Making a bootstrap see the offset charge of a loop of three Josephson junctions

Superconducting islands 1 and 2 and the ground, 0, are joined by the junctions 1–0, 1–2 and 2–0. A junction of the default area, 1, has capacitance C and Josephson energy 1, in units of e²/2C. A further capacitance C joins 1–2. H = 4(n − g)ᵀc⁻¹(n − g) + V, where c is the capacitance matrix in units of C, nⱼ = −i ∂/∂φⱼ counts Cooper pairs, with no cut-off, the offset charges are g = (0.5, 0.5), and
  V = −cos φ₁ − cos φ₂ − cos(φ₁ − φ₂).
Bound the ground energy E₀.

Bounds, including those on the charging energy, ε and the shift, are rounded outwards (lower ones down, upper ones up). Gaps and percentages come from the printed numbers.

Here c = [3, −2; −2, 3], so the charging energy at g = 0 is 2.4n₁² + 3.2n₁n₂ + 2.4n₂². With the offsets it is 2.4n₁² + 3.2n₁n₂ + 2.4n₂² − 4n₁ − 4n₂ + 2. With uⱼ = exp(iφⱼ), n − g has the same commutators as n, so squares alone can't prove more than the ground energy at g = 0. But charges are integers, which makes each of these products P nonnegative:
  n₁(n₁ − 1), n₂(n₂ − 1), (n₁ + n₂ − 1)(n₁ + n₂ − 2), (n₁ − n₂)(n₁ − n₂ − 1)

Subtracting
  0.1n₁(n₁ − 1) + 0.1n₂(n₂ − 1)
leaves the charging energy 2.3n₁² + 3.2n₁n₂ + 2.3n₂² − 3.9n₁ − 3.9n₂ + 2, which is at least 0.05 for all real n. Its offset can only raise the energy, so E₀ ≥ 0.05 + min ε, where ε is the local energy of any exp F under 2.3n₁² + 3.2n₁n₂ + 2.3n₂² + V. Take
  F = 0.3 cos φ₁ + 0.3 cos φ₂ + 0.5 cos(φ₁ − φ₂)
  ∂₁F = −0.3 sin φ₁ − 0.5 sin(φ₁ − φ₂)
  ∂₂F = −0.3 sin φ₂ + 0.5 sin(φ₁ − φ₂)
  ε = −0.382 − 0.415 cos φ₁ − 0.415 cos φ₂ + 0.1035 cos 2φ₁ + 0.144 cos(φ₁ + φ₂) − 0.444 cos(φ₁ − φ₂) + 0.1035 cos 2φ₂ + 0.105 cos(2φ₁ − φ₂) + 0.105 cos(φ₁ − 2φ₂) + 0.175 cos(2φ₁ − 2φ₂)
A sum of squares proves ε ≥ −1.21, so E₀ ≥ −1.16. With more harmonics,
  F = 0.38 cos φ₁ + 0.38 cos φ₂ − 0.03 cos(φ₁ + φ₂) + 0.6 cos(φ₁ − φ₂) − 0.03 cos(2φ₁ − φ₂) − 0.03 cos(φ₁ − 2φ₂) − 0.01 cos(2φ₁ − 2φ₂)
  ε = −0.5925 − 0.2046 cos φ₁ − 0.2046 cos φ₂ + 0.1558 cos 2φ₁ − 0.00404 cos(φ₁ + φ₂) − 0.30584 cos(φ₁ − φ₂) + 0.1558 cos 2φ₂ + 0.00351 cos 3φ₁ − 0.04446 cos(2φ₁ + φ₂) + 0.00841 cos(2φ₁ − φ₂) − 0.04446 cos(φ₁ + 2φ₂) + 0.00841 cos(φ₁ − 2φ₂) + 0.00351 cos 3φ₂ − 0.0342 cos(3φ₁ − φ₂) + 0.00351 cos(2φ₁ + 2φ₂) + 0.21652 cos(2φ₁ − 2φ₂) − 0.0342 cos(φ₁ − 3φ₂) − 0.04312 cos(3φ₁ − 2φ₂) − 0.04312 cos(2φ₁ − 3φ₂) + 0.002295 cos(4φ₁ − 2φ₂) − 0.01572 cos(3φ₁ − 3φ₂) + 0.002295 cos(2φ₁ − 4φ₂) + 0.00126 cos(4φ₁ − 3φ₂) + 0.00126 cos(3φ₁ − 4φ₂) + 0.00028 cos(4φ₁ − 4φ₂)
Now ε ≥ −1.05, so E₀ ≥ −1. On the charge states (0, 0), (0, 1), (0, 2), (1, 0), (1, 1),
  H = [2, −0.5, 0, −0.5, 0; −0.5, 0.4, −0.5, −0.5, −0.5; 0, −0.5, 3.6, 0, −0.5; −0.5, −0.5, 0, 0.4, −0.5; 0, −0.5, −0.5, −0.5, 2],
and the vector (0.38, 1, 0.17, 0.94, 0.41) gives E₀ ≤ −0.55.

Level L imposes ⟨O†O⟩ ≥ 0 on products of up to L of V's exponentials, or up to L − 1 and one charge, and ⟨O†PO⟩ ≥ 0 on products of up to L − 1. The duals are checked exactly. The gap is the distance to the best upper bound, relative to the shift E₀(g) − E₀(0) ≈ 0.0498.

L | free moments | lower bound without P | with P | gap | seconds
1 | 20 | −1.161 | −1.156 | 7.0 | 0.03
2 | 98 | −0.88757 | −0.83477 | 0.57 | 0.3
3 | 248 | −0.8590 | −0.8092 | 0.052 | 8

A trial state with all |nⱼ| ≤ 15 gives E₀ ≤ −0.8066. At g = 0, the last bound without P and a similar trial state put E₀(0) in [−0.8590, −0.8565], so the shift lies in [0.0473, 0.0524]. At level 2 the heaviest term with P is about 0.43 O†PO, with P = n₁(n₁ − 1) and O ≈ 1 − 0.1u₁ − 0.1u₁⁻¹ − 0.1u₁u₂⁻¹ − 0.1u₁⁻¹u₂, rounded to tenths and without any smaller terms.

kept at level 2 (selected cases) | lower bound | part of the full gain
no P | −0.88757 | 0%
only ⟨P⟩ ≥ 0 | −0.88757 | 0%
only single islands' P | −0.83477 | 100%
only P = n₁(n₁ − 1) | −0.84748 | 75.9%
only P = n₂(n₂ − 1) | −0.84748 | 75.9%
only P = (n₁ + n₂ − 1)(n₁ + n₂ − 2) | −0.88757 | 0%
everything | −0.83477 | 100%

The last optimum without P has ⟨n⟩ = g, and its least ⟨P⟩ is ⟨n₂(n₂ − 1)⟩ = 0.016, so ⟨P⟩ ≥ 0 by itself doesn't exclude it.

As the first offset varies, with the products P shifted to follow it:

g₁ | E₀, from level 2 and a trial state
0 | [−0.778, −0.752]
0.1 | [−0.787, −0.758]
0.2 | [−0.808, −0.772]
0.3 | [−0.828, −0.789]
0.4 | [−0.836, −0.802]